Sturmian bounds for H₆⁵⁺ as a piece of the square lattice

Nuclei 1–6, each of charge 1, are fixed in the xy plane at (0,0), (0,1), (1,0), (1,1), (2,0) and (2,1), in units of 2.5. An electron in ℝ³, at distances r₁, …, r₆ from them, has H = −½Δ − 1/r₁ − … − 1/r₆ in atomic units. We enclose its ground energy E.

Bounds are rounded outwards (lower ones down, upper ones up), and the ratios Mv/v up for E's lower bound and down for its upper one. Gaps and percentages of −E come from the printed bounds.

The point group D₂h makes the sites within {1,2,5,6} and {3,4} equivalent. The table gives the distances Rᵢⱼ, the potential of the other charges Zⱼ, and ⟨H⟩ (rounded up) in each nucleus's own 1s orbital. Distances, overlaps and matrices are shown rounded, but used unrounded.
site | to 1 | to 2 | to 3 | to 4 | to 5 | to 6 | Σ Zⱼ/Rᵢⱼ | 1s energy
1 | 0 | 2.5 | 2.5 | 3.54 | 5 | 5.59 | 1.46 | −1.94
3 | 2.5 | 3.54 | 0 | 2.5 | 2.5 | 3.54 | 1.77 | −2.23
Site 3 gives E ≤ −2.23, and merging all 6 units of charge gives E ≥ −18.

In the inner product of −½Δ + k²/2, k/rᵢ = Σₙ Pᵢₙ/n, where Pᵢₙ projects on the n² Sturmians of shell n about site i (hydrogen orbitals, all with exponent k). So H ≥ −k²/2 exactly when K = Σ ZᵢPᵢₙ/n is at most k (Birman–Schwinger). Past shell N, replacing 1/n by 1/(N+1) raises K and gives a lower bound on E, while replacing it by 0 gives an upper bound. As Σₙ Pᵢₙ = 1, either leaves a finite matrix.

For N = 1, K ≤ 3 + ½Σ ZᵢPᵢ₁, and that sum's nonzero eigenvalues are those of Mᵢⱼ = S(Rᵢⱼ)Zⱼ, with the overlap S(R) = (1+kR)e^(−kR). For a positive v, the top one lies between the least and greatest (Mv)ᵢ/vᵢ (Collatz–Wielandt). At k = 3.55, S(2.5) = 0.0014 and the rest are under 0.0005. With v = 1 the greatest ratio is 1.005. So K ≤ 3 + 1.005/2 ≤ 3.55, and E ≥ −6.30125.
For the upper bound, K ≥ Σ ZᵢPᵢ₁. At k = 1.38, S(2.5) = 0.141, S(3.54) = 0.045, S(5) = 0.0080 and S(5.59) = 0.0039. Here are M, with its columns summed over equivalent sites, and a v:
M | 1,2,5,6 | 3,4 | v | Mv/v
1 | 1.153 | 0.186 | 2 | 1.432
3 | 0.372 | 1.141 | 3 | 1.389
So K reaches 1.389 ≥ 1.38, and E ≤ −0.9522.

More shells, with k tuned, give these bounds in interval arithmetic. Only functions invariant under D₂h are needed, as the ground state is positive.
N | functions | tail 6/(N+1) | lower | upper | gap/(−E) | time
1 | 2 | 3 | −6.14 | −0.97 | 213% | 40 ms
2 | 7 | 2 | −3.61 | −1.39 | 91% | 30 ms
3 | 17 | 3/2 | −2.77 | −1.83 | 39% | 30 ms
4 | 33 | 6/5 | −2.54 | −2.14 | 16% | 30 ms
6 | 90 | 6/7 | −2.453 | −2.390 | 2.6% | 60 ms
8 | 190 | 2/3 | −2.439 | −2.415 | 0.99% | 0.1 s
12 | 567 | 6/13 | −2.4329 | −2.4260 | 0.28% | 0.7 s
16 | 1260 | 6/17 | −2.4315 | −2.4283 | 0.13% | 3.8 s
18 | 1755 | 6/19 | −2.4312 | −2.4288 | 0.099% | 7.1 s
From N = 12 to 18 the gap falls like N^−2.6. The upper bound passes site 3's −2.23 by N = 6. An uncertified Ritz calculation in 294 Gaussians gives −2.4303.

A cut only misprices the weight beyond it. Here, uncertified, are the N = 18 trial state's weights ⟨Pᵢₙ⟩ in percent, the Gaussians' ⟨1/rᵢ⟩ = −∂E/∂Zᵢ, and the same derivative of the N = 2 lower bound.
site | n=1 | 2 | 3 | 4 | 5 | 6 | n>6 | ⟨1/rᵢ⟩ | at N=2
1 | 3.6 | 8.7 | 20.0 | 28.8 | 21.9 | 9.1 | 7.9 | 0.380 | 1.07
3 | 26.6 | 27.0 | 23.9 | 14.9 | 4.4 | 0.9 | 2.3 | 0.705 | 1.31
So ⟨−½Δ⟩ ≈ −2.430 + 4×0.380 + 2×0.705 ≈ 0.50. Cutting only some sites from 12 shells to 2 drops the lower bound from −2.433 to −3.216 for {1,2,5,6} (32% of −E) and −2.529 for {3,4} (4.0%).

Changing the charge of {3,4}, at N = 12:
charge | E
0.25 | [−1.611, −1.600]
0.5 | [−1.8384, −1.8306]
0.75 | [−2.1082, −2.1022]
1 | [−2.4329, −2.4260]
1.25 | [−2.816, −2.803]
1.5 | [−3.257, −3.230]
E is concave in it, with slope −2⟨1/r₃⟩. So the chords from 1 to 0.75 and 1.25 prove 0.63 ≤ ⟨1/r₃⟩ ≤ 0.780.